Exactly solvable pieces for the spin-2 Heisenberg model on a modulated body-centred cubic lattice, J = (1, 1/2, 1/4)

Spins 2 sit on an infinite body-centred cubic lattice with a periodic pattern of couplings. Its 3D cell has two sites (A1, A2), and A1(1,0,0) is A1 shifted by (1,0,0) cells. Each cell's eight bonds form three symmetry classes:
class 1, J₁ = 1: A1–A1(1,0,0), A2–A2(0,1,0) (making chains)
class 2, J₂ = 1/2: A1–A2, A1–A2(0,0,−1), A1–A2(1,1,0), A1–A2(1,1,−1) (making sheets)
class 3, J₃ = 1/4: A1–A1(0,1,0), A2–A2(1,0,0) (making chains)
H = Σ J Sᵢ·Sⱼ counts each bond once, with ħ = 1. Bound the ground-state energy per site, e.

Decimal bounds are rounded outwards (lower ones down, upper ones up). Gaps and percentages come from the printed numbers.

Let cₖ be the mean of ⟨S·S⟩ over class k. The classes have 1, 2 and 1 bonds per site, so e = c₁ + c₂ + (1/4)c₃. An operator inequality on a small piece, averaged over its symmetry copies, constrains c₁, c₂ and c₃ in any state. Minimizing e under such constraints gives a lower bound. A piece's sites are numbered as listed, and a sum of spins shares its letter with its quantum number.

Single bonds allow −6 ≤ c₁, c₂, c₃ ≤ 4, so e ≥ −27/2, with the optimum c = (−6, −6, −6).

Stars.
(a) On the four-arm star {A1, A2, A1(1,0,0), A1(−1,0,0), A2(0,0,−1)}, K = S₂+S₃+S₄+S₅ and T = S₁+K give S₁·K = (1/2)T(T+1) − (1/2)K(K+1) − 3, with minimum −18 at (K, T) = (8, 6) (next −16 at (7, 5), then −14 at (6, 4)). Its bonds 1–3, 1–4 (class 1) and 1–2, 1–5 (class 2) give 2c₁ + 2c₂ ≥ −18, which the last optimum's −24 violates.
(b) The four-arm star {A1, A1(1,0,0), A1(−1,0,0), A1(0,1,0), A1(0,−1,0)} has the levels of (a). Its bonds 1–2, 1–3 (class 1) and 1–4, 1–5 (class 3) give 2c₁ + 2c₃ ≥ −18, which the last optimum's −24 violates.
(c) On the six-arm star {A1, A2, A1(1,0,0), A1(−1,0,0), A2(0,0,−1), A2(1,1,0), A2(1,1,−1)}, K = S₂+…+S₇ and T = S₁+K give S₁·K = (1/2)T(T+1) − (1/2)K(K+1) − 3, with minimum −26 at (K, T) = (12, 10) (next −24 at (11, 9), then −22 at (10, 8)). Its bonds 1–3, 1–4 (class 1) and 1–2, 1–5, 1–6, 1–7 (class 2) give 2c₁ + 4c₂ ≥ −26, which the last optimum's −36 violates.
By (a), (b) and (c), e = (1/4)(2c₁ + 2c₂) + (1/8)(2c₁ + 2c₃) + (1/8)(2c₁ + 4c₂) ≥ −9/2 − 9/4 − 13/4 = −10, now at c = (−5, −4, −4).

Complete multipartite pieces.
(d) On the square {A1, A2(1,0,0), A1(1,0,0), A2(1,1,0)} (opposite corners first), K = S₁+S₂, L = S₃+S₄ and T = K+L give K·L = (1/2)T(T+1) − (1/2)L(L+1) − (1/2)K(K+1), with minimum −20 at (K, L, T) = (4, 4, 0) (next −19 at (4, 4, 1)). Its bonds 1–3, 2–4 (class 1) and 1–4, 2–3 (class 2) give 2c₁ + 2c₂ ≥ −20, which the last optimum's −18 satisfies.
They gain nothing, as c = (−5, −4, −4) still satisfies all 9 inequalities kept for these pieces. The others aren't listed here.

Trial states give upper bounds.
Put A2 down and A1 up, reversing with each step along the first or second axis. Then 2 of 2, 4 of 4 and 2 of 2 bonds are antiparallel, so c = (−4, −4, −4) and e ≤ −9.
On each antiparallel bond of class 1 or 2, with i up and j down, now apply exp(−2iθ SˣᵢSʸⱼ), and write s = sin θ, u = cos θ. These gates commute, and a partner of spin S shortens a site's mean spin by u^(2S). Summing 2S over a site's partners gives m = 24. With g = uᵐ⁻¹, a gated bond's ⟨S·S⟩ is multiplied by gᵢgⱼ + s(gᵢ + gⱼ), and any other's by u^(2S) for each partner that its ends don't share:
  c₁ = −4u⁴⁶ − 8su²³
  c₂ = −4u⁴⁶ − 8su²³
  c₃ = −4u⁴⁸
At s = 0.04, c ≈ (−4.1695, −4.1695, −3.8492) and e ≤ −9.3013.

Each row keeps the pieces above it, except in the last column. Gaps run from the exact fractions above to the −9.3013 of the gated state, relative to its magnitude.
pieces added | inequalities kept for these pieces (the strongest for each left side) | e ≥ | gap | e ≥ from these and single bonds
single bonds | 6 | −13.5000 | 45% | −13.5000
stars | 18 | −10.0000 | 7.5% | −10.0000
complete multipartite pieces | 9 | −10.0000 | 7.5% | −11.0000
The last column also rests on:
  2c₁ + 3c₂ + c₃ ≥ −28, from equal weights on the complete bipartite graph of 2 + 3 sites {A1, A2(1,0,0), A2, A1(1,0,0), A2(1,1,0)}
  for complete multipartite pieces, e = (1/4)c₁ + (1/8)(2c₁ + 2c₂) + (1/4)(2c₁ + 3c₂ + c₃) ≥ −3/2 − 5/2 − 7 = −11
Of the inequalities kept in all rows together, 22 aren't printed above, as no bound in the table needs them.

So −10.0000 ≤ e ≤ −9.3013. The gated state leaves slack 1.3220 in (a), 1.9626 in (b) and 0.9830 in (c). Multiplied by 1/4, 1/8 and 1/8, that is 47%, 35% and 18% of the gap of 0.6987. With e ≤ −9.3013, single bonds and the lettered inequalities force c₁ ≤ −2.602; −5.199 ≤ c₂ ≤ −2.551; c₃ ≤ −1.205.

Varying J₂ alone also uses:
  2c₁ ≥ −10, from equal weights on the two-arm star {A1, A1(1,0,0), A1(−1,0,0)}
  4c₂ ≥ −18, from equal weights on the four-arm star {A1, A2, A2(0,0,−1), A2(1,1,0), A2(1,1,−1)}
  2c₁ + 4c₂ + 2c₃ ≥ −34, from equal weights on the eight-arm star {A1, A2, A1(1,0,0), A1(−1,0,0), A1(0,1,0), A1(0,−1,0), A2(0,0,−1), A2(1,1,0), A2(1,1,−1)}
The bound is then a broken line:
J₂ | optimal c | e ≥
0 to 1 | (−5, −4, −4) | −6 − 8J₂
1 to 2 | (−4, −9/2, −4) | −5 − 9J₂